Envelope bounds from Coulomb and oscillator tangents

(a) A particle in three dimensions has H = −∇² + V with V = (1/2) ln r − 1/(2√(r² + 1)) (ħ²/2m = 1). E(n, ℓ) is the level with n radial nodes and angular momentum ℓ. Enclose E(0, 0), E(0, 4) and E(1, 5).
(b) As in (a), with V = (1/2) ln r − 1/√(r² + 1).
(c) As in (a), with V = (1/2) ln r − 2/√(r² + 1).

Bounds are rounded outwards (lower ones down, upper ones up). Percentage gaps come from the rounded numbers as printed.

(a) Here V′ = 1/(2r) + r/(2(r² + 1)^(3/2)), and
  (r²V′)′ = 1/2 + 3r²/(2(r² + 1)^(5/2)) ≥ 0
  (V′/r)′ = −1/r³ − 3r/(2(r² + 1)^(5/2)) ≤ 0
So V is convex in −1/r and concave in r². It lies above each tangent A − Z/r, with levels A − Z²/(2n + 2ℓ + 2)², and below each tangent B + ω²r², with levels B + ω(4n + 2ℓ + 3).

E(0, 0). The best Coulomb contact solves r³V′ = 2, near r = 1.70. At r = 5/3, Z = r²V′ = 5/6 + 125√34/2312 and A = V + rV′ = 1/2 − 27√34/2312 + ln(5/3)/2, so E ≥ 1/2 − 27√34/2312 + ln(5/3)/2 − (5/12 + 125√34/4624)² > 0.357. For the oscillator r³V′ = 9/2 near 2.62. At r = 3, ω² = V′/(2r) = 1/36 + √10/400 and B = V − rV′/2 = −1/4 − 29√10/400 + (1/2) ln 3, so E ≤ −1/4 − 29√10/400 + (1/2) ln 3 + 3√(1/36 + √10/400) < 0.637.

E(0, 4). The best Coulomb contact solves r³V′ = 50, near r = 9.52. At r = 10, Z = r²V′ = 5 + 500√101/10201 and A = V + rV′ = 1/2 − √101/20402 + (1/2) ln 10, so E ≥ 1/2 − √101/20402 + (1/2) ln 10 − (1/2 + 50√101/10201)² > 1.349. For the oscillator r³V′ = 121/2 near 10.5. At r = 11, ω² = V′/(2r) = 1/484 + √122/59536 and B = V − rV′/2 = −1/4 − 365√122/59536 + (1/2) ln 11, so E ≤ −1/4 − 365√122/59536 + (1/2) ln 11 + 11√(1/484 + √122/59536) < 1.404.

E(1, 5). The best Coulomb contact solves r³V′ = 98, near r = 13.5. At r = 14, Z = r²V′ = 7 + 1372√197/38809 and A = V + rV′ = 1/2 − √197/77618 + (1/2) ln 14, so E ≥ 1/2 − √197/77618 + (1/2) ln 14 − (1/2 + 98√197/38809)² > 1.532. For the oscillator r³V′ = 289/2 near 16.5. At r = 17, ω² = V′/(2r) = 1/1156 + √290/336400 and B = V − rV′/2 = −1/4 − 869√290/336400 + (1/2) ln 17, so E ≤ −1/4 − 869√290/336400 + (1/2) ln 17 + 17√(1/1156 + √290/336400) < 1.638.

The bounds, and their gap as a share of the state's kinetic energy, are
level | lower | upper | numerical (uncertified) | kinetic energy (uncertified) | gap
E(0, 0) | 0.357 | 0.637 | 0.4865 | 0.327 | 86%
E(0, 4) | 1.349 | 1.404 | 1.3712 | 0.276 | 20%
E(1, 5) | 1.532 | 1.638 | 1.5780 | 0.268 | 40%

(b) Here V′ = 1/(2r) + r/(r² + 1)^(3/2), and
  (r²V′)′ = 1/2 + 3r²/(r² + 1)^(5/2) ≥ 0
  (V′/r)′ = −1/r³ − 3r/(r² + 1)^(5/2) ≤ 0
So V is convex in −1/r and concave in r².

E(0, 0). The best Coulomb contact solves r³V′ = 2, near r = 1.50. At r = 3/2, Z = r²V′ = 3/4 + 27√13/169 and A = V + rV′ = 1/2 − 8√13/169 + ln(3/2)/2, so E ≥ 1/2 − 8√13/169 + ln(3/2)/2 − (3/8 + 27√13/338)² > 0.092. For the oscillator r³V′ = 9/2 near 2.32. At r = 2, ω² = V′/(2r) = 1/16 + √5/50 and B = V − rV′/2 = −1/4 − 7√5/25 + (1/2) ln 2, so E ≤ −1/4 − 7√5/25 + (1/2) ln 2 + 3√(1/16 + √5/50) < 0.453.

E(0, 4). The best Coulomb contact solves r³V′ = 50, near r = 9.07. At r = 9, Z = r²V′ = 9/2 + 729√82/6724 and A = V + rV′ = 1/2 − √82/6724 + (1/2) ln 9, so E ≥ 1/2 − √82/6724 + (1/2) ln 9 − (9/20 + 729√82/67240)² > 1.296. For the oscillator r³V′ = 121/2 near 10.1. At r = 10, ω² = V′/(2r) = 1/400 + √101/20402 and B = V − rV′/2 = −1/4 − 151√101/10201 + (1/2) ln 10, so E ≤ −1/4 − 151√101/10201 + (1/2) ln 10 + 11√(1/400 + √101/20402) < 1.355.

E(1, 5). The best Coulomb contact solves r³V′ = 98, near r = 13.0. At r = 13, Z = r²V′ = 13/2 + 2197√170/28900 and A = V + rV′ = 1/2 − √170/28900 + (1/2) ln 13, so E ≥ 1/2 − √170/28900 + (1/2) ln 13 − (13/28 + 2197√170/404600)² > 1.495. For the oscillator r³V′ = 289/2 near 16.0. At r = 16, ω² = V′/(2r) = 1/1024 + √257/132098 and B = V − rV′/2 = −1/4 − 385√257/66049 + (1/2) ln 16, so E ≤ −1/4 − 385√257/66049 + (1/2) ln 16 + 17√(1/1024 + √257/132098) < 1.607.

The bounds, and their gap as a share of the state's kinetic energy, are
level | lower | upper | numerical (uncertified) | kinetic energy (uncertified) | gap
E(0, 0) | 0.092 | 0.453 | 0.2584 | 0.410 | 88%
E(0, 4) | 1.296 | 1.355 | 1.3181 | 0.304 | 19%
E(1, 5) | 1.495 | 1.607 | 1.5409 | 0.287 | 39%

(c) Here V′ = 1/(2r) + 2r/(r² + 1)^(3/2), and
  (r²V′)′ = 1/2 + 6r²/(r² + 1)^(5/2) ≥ 0
  (V′/r)′ = −1/r³ − 6r/(r² + 1)^(5/2) ≤ 0
So V is convex in −1/r and concave in r².

E(0, 0). The best Coulomb contact solves r³V′ = 2, near r = 1.26. At r = 4/3, Z = r²V′ = 634/375 and A = V + rV′ = 17/250 + ln(4/3)/2, so E ≥ 17/250 + ln(4/3)/2 − (317/375)² > −0.503. For the oscillator r³V′ = 9/2 near 1.91. At r = 2, ω² = V′/(2r) = 1/16 + √5/25 and B = V − rV′/2 = −1/4 − 14√5/25 + (1/2) ln 2, so E ≤ −1/4 − 14√5/25 + (1/2) ln 2 + 3√(1/16 + √5/25) < 0.014.

E(0, 4). The best Coulomb contact solves r³V′ = 50, near r = 8.23. At r = 8, Z = r²V′ = 4 + 1024√65/4225 and A = V + rV′ = 1/2 − 2√65/4225 + (1/2) ln 8, so E ≥ 1/2 − 2√65/4225 + (1/2) ln 8 − (2/5 + 512√65/21125)² > 1.181. For the oscillator r³V′ = 121/2 near 9.21. At r = 9, ω² = V′/(2r) = 1/324 + √82/6724 and B = V − rV′/2 = −1/4 − 245√82/6724 + (1/2) ln 9, so E ≤ −1/4 − 245√82/6724 + (1/2) ln 9 + 11√(1/324 + √82/6724) < 1.252.

E(1, 5). The best Coulomb contact solves r³V′ = 98, near r = 12.2. At r = 12, Z = r²V′ = 6 + 3456√145/21025 and A = V + rV′ = 1/2 − 2√145/21025 + (1/2) ln 12, so E ≥ 1/2 − 2√145/21025 + (1/2) ln 12 − (3/7 + 1728√145/147175)² > 1.416. For the oscillator r³V′ = 289/2 near 15.1. At r = 15, ω² = V′/(2r) = 1/900 + √226/51076 and B = V − rV′/2 = −1/4 − 677√226/51076 + (1/2) ln 15, so E ≤ −1/4 − 677√226/51076 + (1/2) ln 15 + 17√(1/900 + √226/51076) < 1.543.

The bounds, and their gap as a share of the state's kinetic energy, are
level | lower | upper | numerical (uncertified) | kinetic energy (uncertified) | gap
E(0, 0) | −0.503 | 0.014 | −0.2443 | 0.579 | 89%
E(0, 4) | 1.181 | 1.252 | 1.2038 | 0.368 | 19%
E(1, 5) | 1.416 | 1.543 | 1.4626 | 0.330 | 38%